Heat-bath dynamics of the paths of a 3-state Markov chain

A doubly infinite sequence of the letters a, b, c is a stationary Markov chain, whose transition matrix is [[3,2,0], [3,1,1], [2,1,2]]/5. At rate 1 each site is redrawn given all the others. Bound the generator's gap Δ in equilibrium.

All bounds are rounded outwards (lower ones down, upper ones up). The percentage width comes from the printed bounds, as does the percentage after “at least”, which is rounded down.

Minus the generator is H = Σhᵢ, with projectors hᵢ = 1 − (conditional average over site i). In each context, with a dot for that site, the odds of a:b:c are
3:2:0 in a·a
3:1:0 in a·b
9:3:2 in b·a
6:1:1 in b·b
0:1:2 in b·c
6:3:4 in c·a
4:1:2 in c·b
0:1:4 in c·c
Elsewhere its value is forced.
The moves connect all fillings of 2 or more sites, so only constants are invariant.

Path coupling gives Δ ≥ κ if a one-site difference between two copies always heals faster, by κ, than it spreads. The same update rule extends to forbidden configurations, so the copies may pass through those. The difference heals at rate 1, and spreads at the total variation by which it shifts a neighbour's law. When the site beyond is a, b, c, that is:
difference | left | right | worst total
a/b | 3/20, 3/28, 10/91 | 13/70, 1/8, 2/3 | 49/60
a/c | 3/5, 9/14, 32/65 | 4/13, 2/7, 4/5 | 101/70
b/c | 3/4, 3/4, 4/7 | 33/182, 5/28, 2/15 | 339/364
So κ = 1 − 101/70 = −31/70, which fails.

H² is H plus anticommutators, and only nearby ones can be negative. They obey {hᵢ,hⱼ} ≥ −c(hᵢ + hⱼ), with c the largest canonical correlation below 1 between the two sites, given the rest. The leading cases, one for each nonzero value:
context | joint weights | c²
a··a | [[27,18,0], [18,6,4], [0,0,0]] | 0.114
a··b | [[9,3,0], [6,1,1], [0,0,0]] | 3/32
a··c | [[0,3,0], [0,1,2], [0,0,0]] | 6²/(3·3·4·2) = 1/2
b··a | [[27,18,0], [9,3,2], [6,3,4]] | 50960x² − 10079x + 75 = 0, x = 0.190
b··b | [[18,6,0], [6,1,1], [4,1,2]] | 25088x² − 4456x + 25 = 0, x = 0.172
b··c | [[0,6,0], [0,1,2], [0,1,4]] | 103/180
c··a | [[18,12,0], [9,3,2], [12,6,8]] | 8281x² − 1384x + 12 = 0, x = 0.158
c··b | [[12,4,0], [6,1,1], [8,2,4]] | 25480x² − 3826x + 25 = 0, x = 0.143
c··c | [[0,4,0], [0,1,2], [0,2,8]] | 236/525
So c ≤ 0.757: H² ≥ (1 − 2c)H has coefficient −0.514 and fails.

The transfer matrix on a, b, c is [[3,2,0], [3,1,1], [2,1,2]]/5. From (x − 1)(25x² − 5x − 1) = 0 its top eigenvalue is 1, with left vector (11, 6, 2) and right (1, 1, 1). So P(aa) = 33/95, P(ab) = 22/95, P(ba) = 18/95, P(bb) = 6/95, P(bc) = 6/95, P(ca) = 4/95, P(cb) = 2/95, P(cc) = 4/95.

Upper bounds. A test function Σₓe^(ikx)uₓ gives Δ ≤ f/S, its Dirichlet form over its variance, per site. Below, [w] is 1 where the string w occurs and 0 elsewhere. For u = [c] at k = 0, f sums probability × rate × |change|² over one direction of each move that contributes: b(c→a)a 12/475 × 9/14 × 1; b(c→a)b 6/475 × 3/4 × 1; b(c→b)a 12/475 × 3/14 × 1; b(c→b)b 6/475 × 1/8 × 1; b(c→b)c 12/475 × 1/3 × 1; c(c→a)a 8/475 × 6/13 × 1; c(c→a)b 4/475 × 4/7 × 1; c(c→b)a 8/475 × 3/13 × 1; c(c→b)b 4/475 × 1/7 × 1; c(c→b)c 8/475 × 1/5 × 1. S is the Fourier sum of the covariances at all distances, and both come from unrounded values. The best few distinct bounds from each length of string, with k the best multiple of π/2 or π/3 for each u:
u | mean | covariance at distance 0, 1, … | k | S | f | Δ ≤
[a] | 11/19 | 88/361, 22/1805, 22/1805 | 0 | 2068/6859 | 0.1985 | 0.659
[b] | 6/19 | 78/361, −66/1805, 12/9025 | π | 162/551 | 0.184 | 0.626
[c] | 2/19 | 34/361, 56/1805, 18/1805 | 0 | 1274/6859 | 0.0622 | 0.335
[a] − [c] | 9/19 | 166/361, 222/1805, 388/9025 | 0 | 5706/6859 | 0.337 | 0.406
[bc] | 6/95 | 534/9025, −36/9025, −66/45125 | 0 | 0.04692 | 0.03608 | 0.769
[cc] | 4/95 | 364/9025, 136/9025, 224/45125 | 0 | 0.08512 | 0.03957 | 0.465
[bcc] | 12/475 | 0.0246, −0.000638, −0.000638 | 0 | 0.0214 | 0.0174 | 0.814
[ccc] | 8/475 | 0.0166, 0.00645, 0.00241 | 0 | 0.03663 | 0.02297 | 0.628
Optimizing u on 2, 3, 4, 5, 6 sites (5, 13, 34, 89, 233 parameters, 0.3 s) gives Δ ≤ 0.310, 0.2969, 0.2951, 0.2947, 0.2946 at k = 0.

Lower bounds. Let εₘ be the least nonzero level of m consecutive terms with the worst fixed boundary. Terms more than 1 apart commute, so their products are ≥ 0, and ‖h‖ ≤ 1. Squaring the block and adding its translates, as Knabe did, then gives Δ ≥ (mεₘ − 1)/(m − 1). Gosset and Mozgunov's weights j(m + 1 − j) on the terms give (28/27)(ε₆ − 3/28) at m = 6. A semidefinite program also finds a γ for which H² − γH splits into positive m-term pieces and positive distant products, so Δ ≥ γ.
m | largest matrix | εₘ ≥ | that boundary | Knabe | Gosset–Mozgunov | unknowns in the program | γ | seconds
2 | 8 | 0.2435 | b…c | none | none | 16 | 0.164 | 0.05
3 | 21 | 0.2346 | b…c | none | none | 155 | 0.251 | 0.09
4 | 55 | 0.2297 | b…c | none | 0.0353 | 1180 | 0.281 | 0.8
5 | 144 | 0.2273 | c…c | 0.0341 | 0.0923 | 8394 | 0.2913 | 89
6 | 377 | 0.2280 | c…c | 0.0736 | 0.125 | – | not run | 0.4

So 0.2913 ≤ Δ ≤ 0.2946, a width of 1.1% of the upper bound. The level ε₆ ≤ 0.2281, with 1, 3, 7, 19, 42, 28% of its energy on successive terms, lies at least 21% below Δ: the ends put it inside the bulk gap.